Forces and potentials from energy bounds for ¹Σ⁺ and ³Σ⁺ in LiHeH₂⁵⁺ (line with spacings R, 2R and R, R = 1.25 bohr)

Two electrons move in the continuum around fixed nuclei: Li, H(1), He and H(2) lie on a line in that order, with spacings R, 2R and R, where R = 1.25. In atomic units Ĥ = h₁ + h₂ + 1/r₁₂, with h = −∇²/2 − 3/r_Li − 1/r_H(1) − 2/r_He − 1/r_H(2). Energies omit the nuclear repulsion, 2/1.25 + 3/1.25 + 2/2.5 + 1/3.75 + 6/3.75 + 3/5 ≈ 7.267. The point group is C∞v, of whose rotations about the z axis only multiples of 45° are used to sort the states. In each of the sectors ¹Σ⁺ (totally symmetric) and ³Σ⁺, the levels are E₀ ≤ E₁ ≤ …, with each multiplet counted once. What does an enclosure of E₀ prove about the exact state?

Bounds are rounded outwards (lower ones and ρ down, upper ones up), and the factor 2λ + 2c − s is rounded up. Relative widths come from the printed numbers.

Certified lower bounds on the levels of h include −6.065 (1σ), −4.022 (2σ), −3.281 (3σ) and −2.377 (4σ). Their sums bound the levels of Ĥ, as the repulsion is positive. Bazley's projection, 1/r₁₂ ≥ (Q r₁₂ Q)⁻¹ with Q spanned by the pairs of 35 orbitals, restores part of it:

sector | some low configurations without repulsion | Bazley's E₀ ≥ | Bazley's E₁ ≥
¹Σ⁺ | (1σ)² −12.130, 1σ 2σ −10.087, 1σ 3σ −9.346 | −10.572 | −9.819
³Σ⁺ | 1σ 2σ −10.087, 1σ 3σ −9.346, 1σ 4σ −8.442 | −9.819 | −8.699

A normalized ψ of K correlated Gaussians has λ = ⟨Ĥ⟩ and r = (Ĥ − λ)ψ. Even with half its kinetic energy, h is certified to stay above −13. So with T the electrons' kinetic energy and any s > 0, Ĥ + c ≥ (T + s)/2 for c = 26 + s/2. Given ρ ≤ E₁ and μ ≥ ⟨r|(Ĥ + c)⁻¹|r⟩, the weighted Temple inequality bounds λ − E₀ by ε = μ(ρ + c)/(ρ − λ). Where Bazley's bound on E₀ is closer, ε is the distance to that. The part χ of ψ orthogonal to the exact state lies above ρ and has ⟨χ|Ĥ − E₀|χ⟩ ≤ ε, so ‖χ‖² ≤ b = ε/(ρ − λ) and ⟨χ|T|χ⟩ ≤ τ = 2ε + (2λ + 2c − s)b. By hydrogen's inequality ⟨χ|1/r|χ⟩ ≤ ‖χ‖‖∇χ‖, its 1/r₁₂ is at most √(bτ), and its Σ1/r over both electrons twice that. For an operator A ≥ 0, √⟨A⟩ obeys the triangle inequality, so the exact mean lies between the two values (√⟨ψ|A|ψ⟩ ± √⟨χ|A|χ⟩)², once the larger is divided by 1 − b. Each step is rounded outwards, with μ covering the rounding of λ, and each ± has one more unit in its last digit for the rounding of the root before it.

¹Σ⁺ has ρ = −9.819, s = 5 and c = 28.5. Some smaller bases give:

K | λ | μ | ε | b | τ | √(T in ψ) ± √τ | exact T
32 | −10.4135 | 0.000784 | 0.0247 | 0.0416 | 1.35 | 2.68 ± 1.18 | [2, 16]
64 | −10.41386 | 9.28×10⁻⁵ | 0.00292 | 0.00491 | 0.159 | 2.677 ± 0.400 | [5.1, 9.6]
128 | −10.413898 | 6.90×10⁻⁶ | 0.000217 | 0.000365 | 0.0119 | 2.677 ± 0.111 | [6.5, 7.8]

At K = 256 (26 s), λ = −10.4139005 and μ = 8.30×10⁻⁷. Rounding up, ε = 0.0000261, b = 0.0000261/0.5949005 = 4.39×10⁻⁵, τ = 2·0.0000261 + 31.18·4.39×10⁻⁵ = 0.00143 and √(bτ) = 0.000251.

A | mean in ψ | its root ± √(bound in χ) | exact mean | relative width
T | 7.16521 | 2.6768 ± 0.0380 | [6.96, 7.38] | 5.9%
1/r₁₂ | 1.53706 | 1.2398 ± 0.0160 | [1.497, 1.578] | 5.3%
Σ1/r_Li | 5.29125 | 2.3003 ± 0.0226 | [5.18, 5.40] | 4.2%
Σ1/r_H(1) | 1.73689 | 1.3179 ± 0.0226 | [1.67, 1.80] | 7.5%
Σ1/r_He | 0.54868 | 0.7407 ± 0.0226 | [0.515, 0.583] | 12%
Σ1/r_H(2) | 0.40818 | 0.6389 ± 0.0226 | [0.379, 0.438] | 14%

³Σ⁺ has ρ = −8.699, s = 5 and c = 28.5. Some smaller bases give:

K | λ | μ | ε | b | τ | √(T in ψ) ± √τ | exact T
32 | −9.7923 | 0.00294 | 0.0267 | 0.0245 | 0.848 | 2.550 ± 0.922 | [2.6, 12.4]
64 | −9.79355 | 0.000345 | 0.00625 | 0.00572 | 0.198 | 2.549 ± 0.446 | [4.4, 9.1]
128 | −9.793687 | 2.95×10⁻⁵ | 0.000534 | 0.000488 | 0.0169 | 2.549 ± 0.131 | [5.8, 7.2]

At K = 256 (22 s), λ = −9.7936972 and μ = 2.79×10⁻⁶. Rounding up, ε = 0.0000505, b = 0.0000505/1.0946972 = 4.62×10⁻⁵, τ = 2·0.0000505 + 32.42·4.62×10⁻⁵ = 0.00160 and √(bτ) = 0.000272.

A | mean in ψ | its root ± √(bound in χ) | exact mean | relative width
T | 6.49951 | 2.5494 ± 0.0401 | [6.29, 6.71] | 6.5%
1/r₁₂ | 0.26709 | 0.5168 ± 0.0166 | [0.250, 0.285] | 13%
Σ1/r_Li | 3.24186 | 1.8005 ± 0.0235 | [3.15, 3.33] | 5.6%
Σ1/r_H(1) | 1.23164 | 1.1098 ± 0.0235 | [1.18, 1.29] | 8.9%
Σ1/r_He | 2.27080 | 1.5069 ± 0.0235 | [2.20, 2.35] | 6.6%
Σ1/r_H(2) | 1.06148 | 1.0303 ± 0.0235 | [1.013, 1.111] | 9.2%

The total energy E is E₀ ∈ [λ − ε, λ] plus the centres' own [7.2666, 7.2667]. The virial theorem gives the force on a uniform stretch, −R dE/dR = E + ⟨T⟩:

state | E | E + ⟨T⟩ | dE/dR | the frame tends to
¹Σ⁺ | [−3.1474, −3.1472] | [3.8126, 4.2328] | [−3.39, −3.05] | expand
³Σ⁺ | [−2.5272, −2.5269] | [3.7628, 4.1831] | [−3.35, −3.01] | expand

The exact means are ordered as follows.
T: ³Σ⁺ < ¹Σ⁺
1/r₁₂: ³Σ⁺ < ¹Σ⁺
Σ1/r_Li: ³Σ⁺ < ¹Σ⁺
Σ1/r_H(1): ³Σ⁺ < ¹Σ⁺
Σ1/r_He: ¹Σ⁺ < ³Σ⁺
Σ1/r_H(2): ¹Σ⁺ < ³Σ⁺